Order of two Bloch levels at k = (1, 0) in a centred rectangular lattice with plane group cm

A particle in the infinite continuum has H = −∇² + V, with

V = 0.6 C₁ − 0.4 C₂
C₁ = cos x sin y
C₂ = sin 2y

The coordinates are the phases bᵢ·r of the conventional cell's reciprocal basis, so ∇² = ∂x² + 2∂y², with energies in units of ħ²b₁²/2m. Reciprocal vectors G = (h, j) have integer entries with h + j even, and |G|² = h² + 2j².

At Bloch vector k = (1, 0), sector A is odd under (x, y) → (−x, y). Sector B is even under (−x, y). Bound their lowest levels, E_A and E_B, and Δ = E_B − E_A.

Bounds are rounded outwards (lower ones down, upper ones up). Percentages, and bounds on Δ for this V, come from the printed numbers.

Term by term V ≥ −(0.6×1 + 0.4×1) = −1, and subdividing the cell proves V ≥ v = −0.869.

Sector A has symmetrized waves of kinetic energy 1, 6, 6, …, of which six are needed.

function | kinetic energy t | mean square
f₁ = sin x | 1 | 1/2
f₂ = sin 2x sin y | 6 | 1/4
f₃ = sin 2x cos y | 6 | 1/4
f₄ = sin x sin 2y | 9 | 1/4
f₅ = sin 2x cos 3y | 22 | 1/4
f₆ = sin x cos 4y | 33 | 1/4

C₁f₁ = (1/2) f₂
C₂f₁ = f₄
Vf₁ = 0.3 f₂ − 0.4 f₄
C₁f₄ = (1/4) f₃ − (1/4) f₅
C₂f₄ = (1/2) f₁ − (1/2) f₆
Vf₄ = −0.2 f₁ + 0.15 f₃ − 0.15 f₅ + 0.2 f₆

So f₁ has energy θ = 1, and squared couplings (after normalization) w₂ = 0.3²/2 = 0.045 and w₄ = 0.4²/2 = 0.08. Orthogonal to f₁ and f₄, H ≥ t + v ≥ 6 − 0.869 = 5.131. So E = 0.9791 is a lower bound if the Schur complement of H − E on f₁ and f₄ is nonnegative. Each other function lowers that by at most the product of its couplings over t + v − E, which leaves 1/2 × [[a, b], [b, c]], with
a = 0.0209 − 0.045/4.1519 ≥ 0.01006
c = 4.01045 − 0.01125/4.1519 − 0.01125/20.1519 − 0.02/31.1519 ≥ 4.00654
b = −0.2
As a > 0 and ac ≥ b², E_A ≥ 0.9791. From above, f₁ + u f₄ has energy (1 − 0.4 u + 4.5 u²)/(1 + 0.5 u²), and u = 0.05 gives E_A ≤ 0.9901.

Sector B starts at t = 1, 2, 2, …, of which seven are needed.

function | t | mean square
g₁ = cos x | 1 | 1/2
g₂ = cos y | 2 | 1/2
g₃ = sin y | 2 | 1/2
g₄ = cos 2x sin y | 6 | 1/4
g₅ = cos x cos 2y | 9 | 1/4
g₆ = cos x sin 2y | 9 | 1/4
g₇ = cos 3y | 18 | 1/2

C₁g₁ = (1/2) g₃ + (1/2) g₄
C₂g₁ = g₆
Vg₁ = 0.3 g₃ + 0.3 g₄ − 0.4 g₆
C₁g₃ = (1/2) g₁ − (1/2) g₅
C₂g₃ = (1/2) g₂ − (1/2) g₇
Vg₃ = 0.3 g₁ − 0.2 g₂ − 0.3 g₅ + 0.2 g₇

Here θ = 1, and w₃ = 0.3² = 0.09, w₄ = 0.3²/2 = 0.045 and w₆ = 0.4²/2 = 0.08. Keeping g₁ and g₃, with E = 0.883 below 2 − 0.869:
a = 0.117 − 0.045/4.248 − 0.08/7.248 ≥ 0.0953
c = 1.117 − 0.04/0.248 − 0.045/7.248 − 0.04/16.248 ≥ 0.947
b = 0.3
As a > 0 and ac ≥ b², E_B ≥ 0.883. From above, g₁ + u g₃ has energy (1 + 0.6 u + 2 u²)/(1 + u²), and u = −0.28 gives E_B ≤ 0.917.

So far −0.1071 ≤ Δ ≤ −0.0621, which already puts B lower. Now let P project on a sector's n functions of least kinetic energy, listed above or not. Ritz's upper bound ignores the rest. Schur's lower bound keeps the couplings to them, but lowers V to −0.869 among them. Aronszajn's lowers W = V + 0.869 ≥ 0 to WP(PWP)⁻¹PW, and also bounds the second level, which Temple's inequality needs.

sector | n | Ritz (upper) | Schur | Aronszajn | Temple | (upper − best lower)/splitting | time
A | 1 | 1.000 | 0.977 | 0.978 | 0.969 | 26% | 4 ms
A | 3 | 0.992 | 0.979 | 0.979 | 0.974 | 15% | 3 ms
A | 8 | 0.981003 | 0.980991 | 0.980991 | 0.980952 | 0.014% | 3 ms
A | 19 | 0.98099174 | 0.98099172 | 0.98099172 | 0.98099171 | 2.3×10⁻⁵% | 4 ms
B | 1 | 1.00 | 0.74 | 0.78 | −0.65 | 257% | 4 ms
B | 3 | 0.915 | 0.892 | 0.893 | 0.776 | 26% | 3 ms
B | 8 | 0.89565 | 0.89538 | 0.89539 | 0.89120 | 0.30% | 4 ms
B | 21 | 0.89539949 | 0.89539947 | 0.89539947 | 0.89539878 | 2.3×10⁻⁵% | 4 ms

Hence −0.08559227 ≤ Δ ≤ −0.08559223, and B is lower. Among all the levels at this k (uncertified), E_A is band 2 and E_B is band 1.

First-order perturbation theory gives Δ = 0, missing the splitting. Second order gives 1 − 0.045/5 − 0.08/8 ≈ 0.981000 for A, which is provably too high, by about 0.0097% of |Δ|. For B it gives 1 − 0.09/1 − 0.045/5 − 0.08/8 ≈ 0.891000, which is provably too low, by about 5.1% of |Δ|.

With λV in place of V, the two unrounded second-order sums predict Δ ≈ −0.09 λ².

λ | predicted | certified Δ
−1 | −0.0900 | [−0.0856, −0.0855]
0.25 | −0.00563 | [−0.00561, −0.00560]
0.5 | −0.0225 | [−0.0223, −0.0222]
1 | −0.0900 | [−0.0856, −0.0855]
2 | −0.360 | [−0.301, −0.300]
4 | −1.44 | [−0.869, −0.868]